A dilute three-dimensional Bose gas with three repulsive steps

Spinless bosons fill space, with ħ = mass = 1 and a pair potential v(r) that is 100 up to r = 0.2, 25 up to r = 0.5, 16 up to r = 1 and 0 beyond. We bound the ground-state energy per particle, e, in the thermodynamic limit, at the densities n = 0.0002, n = 2×10⁻⁷, n = 10⁻¹² and n = 10⁻¹⁶.

Bounds on e are rounded outwards (lower ones down, upper ones up), and the gaps between them come from the printed numbers. Each k² is rounded down.

Solve ∇²f = vf outwards, with sinh(κr)/r and cosh(κr)/r, κ = √v: κ = 10 gives f′/f = 5.373 at r = 0.2, κ = 5 gives f′/f = 3.177 at r = 0.5 and κ = 4 gives f′/f = 3.019 at r = 1. Matching 1 − a/r gives the scattering length a = 3.019/4.019 = 0.7512. Energies marked * are in units of the dilute limit, 2πna. The mean field would give e* ≤ 7.866.

Dyson's lemma. If −∇²f + vf = k²f has f > 0 and f′ ≥ 0 up to R, then integrating along rays in the other particles' Voronoi cells gives H ≥ k²X/2, where X counts the particles with a neighbour within R. The others form a packing, so their share is at most √2/(nR³) (Hales), and e ≥ k²(1 − share)/2.

From above, take such an f with f′(b) just above 0, scaled to 1 from b on. Its product over pairs has e = (n/2)∫g(v − ½∇²ln f) (Jackson–Feenberg). The bracket is nonnegative, and as f ≤ 1 the pair distribution obeys g ≤ f²/(1 − h)², with h = n∫(1 − f²). So e ≤ e₂/(1 − h)², where e₂ = (n/2)∫(f′² + vf²).

Quantity | n = 0.0002 | n = 2×10⁻⁷ | n = 10⁻¹² | n = 10⁻¹⁶
na³ | 0.0000848 | 8.48×10⁻⁸ | 4.24×10⁻¹³ | 4.24×10⁻¹⁷
R | 24 | 230 | 15000 | 320000
k² | 0.000172 | 1.86×10⁻⁷ | 6.67×10⁻¹³ | 6.87×10⁻¹⁷
packed share | 0.5115 | 0.581 | 0.419 | 0.432
e* ≥ | 0.0445 | 0.0412 | 0.0410 | 0.0413
b | 8 | 80 | 5000 | 100000
h | 0.02536 | 0.00243 | 0.0000473 | 1.89×10⁻⁶
e₂* | 1.12468 | 1.0114 | 1.0002 | 1.0000
e* ≤ | 1.1840 | 1.0164 | 1.0003 | 1.0001

Cells (Lieb–Yngvason). In Neumann cells of side ℓ, keep a share η of the kinetic energy, with gap Δ = ηπ²/(2ℓ²), and turn the rest into UX, with U = (1 − η)k²/2. In the constant state |0⟩ of p particles, let q be the chance that a pair is within R, and q₀ ≤ 1 its value without walls. Then ⟨X⟩ ≥ x = p(q/q₀)(1 − (1 − q₀)^(p−1)), and counting pairs gives ⟨X²⟩/⟨X⟩ ≤ w = min(p, p(p − 1)q[2 + (p − 2)(4q₀ + (p − 3)q)]/x). Since X ≥ X|0⟩⟨0|X/⟨X⟩, the cell's energy Eₚ is at least the smaller root of E² − (Δ + Uw)E + ΔUx, and E₁ = 0. If Eₚ ≥ μp − c up to a p at which Eₚ ≥ μp, superadditivity extends that to all p, and e ≥ μ − c/(nℓ³). The tables show a few p, and their x, w and Eₚ* use unrounded inputs.

n = 0.0002: ℓ = 22, R = 9.1, k² = 0.00349 and η = 0.45 give Δ* = 4.86, U* = 1.02 and q = 0.1770. Take μ* = 0.2595.
p | 2 | 4 | 6
x | 0.3541 | 1.557 | 2.966
w | 2.000 | 4.000 | 6.000
Eₚ* | 0.2639 | 0.9665 | 1.559
Eₚ* − μ*p | −0.2551 | −0.0715 | 0.002
The worst of all p ≤ 6 is p = 1, so e* ≥ 0.2595 − 0.2595/2.1296, which certifies 0.137.

n = 2×10⁻⁷: ℓ = 270, R = 74, k² = 0.00000566 and η = 0.32 give Δ* = 22.9, U* = 2.04 and q = 0.06205. Take μ* = 0.5297.
p | 2 | 4 | 10 | 16
x | 0.1241 | 0.6822 | 4.000 | 8.536
w | 2.000 | 3.071 | 10.00 | 16.00
Eₚ* | 0.2166 | 1.137 | 4.864 | 8.482
Eₚ* − μ*p | −0.8428 | −0.9818 | −0.433 | 0.0068
The worst of all p ≤ 16 is p = 4, so e* ≥ 0.5297 − 0.9818/3.9366, which certifies 0.280.

n = 10⁻¹²: ℓ = 26000, R = 2900, k² = 9.24×10⁻¹¹ and η = 0.11 give Δ* = 170, U* = 8.71 and q = 0.005110. Take μ* = 1.2374.
p | 2 | 9 | 18 | 35 | 52
x | 0.01022 | 0.3606 | 1.493 | 5.533 | 11.76
w | 2.000 | 2.426 | 3.769 | 8.973 | 18.08
Eₚ* | 0.080806 | 2.8360 | 11.563 | 39.221 | 66.826
Eₚ* − μ*p | −2.393994 | −8.3006 | −10.7102 | −4.088 | 2.4812
The worst of all p ≤ 52 is p = 18, so e* ≥ 1.2374 − 10.7102/17.576, which certifies 0.628.

n = 10⁻¹⁶: ℓ = 800000, R = 47000, k² = 2.17×10⁻¹⁴ and η = 0.054 give Δ* = 882, U* = 21.7 and q = 0.0007944. Take μ* = 1.589.
p | 2 | 25 | 51 | 127 | 202
x | 0.001589 | 0.4720 | 1.984 | 12.06 | 29.66
w | 2.000 | 2.504 | 4.119 | 15.53 | 37.29
Eₚ* | 0.03293 | 9.770 | 40.89 | 234.9 | 462.3
Eₚ* − μ*p | −3.14507 | −29.955 | −40.149 | 33.097 | 141.322
The worst of all p ≤ 202 is p = 51, so e* ≥ 1.589 − 40.149/51.2, which certifies 0.804.

Result | n = 0.0002 | n = 2×10⁻⁷ | n = 10⁻¹² | n = 10⁻¹⁶
e* ≥, cells reoptimized for Temple's Ux(Δ − Uw)/(Δ − Ux) | 0.105 | 0.248 | 0.617 | 0.800
best gap/upper bound | 88% | 72% | 37% | 20%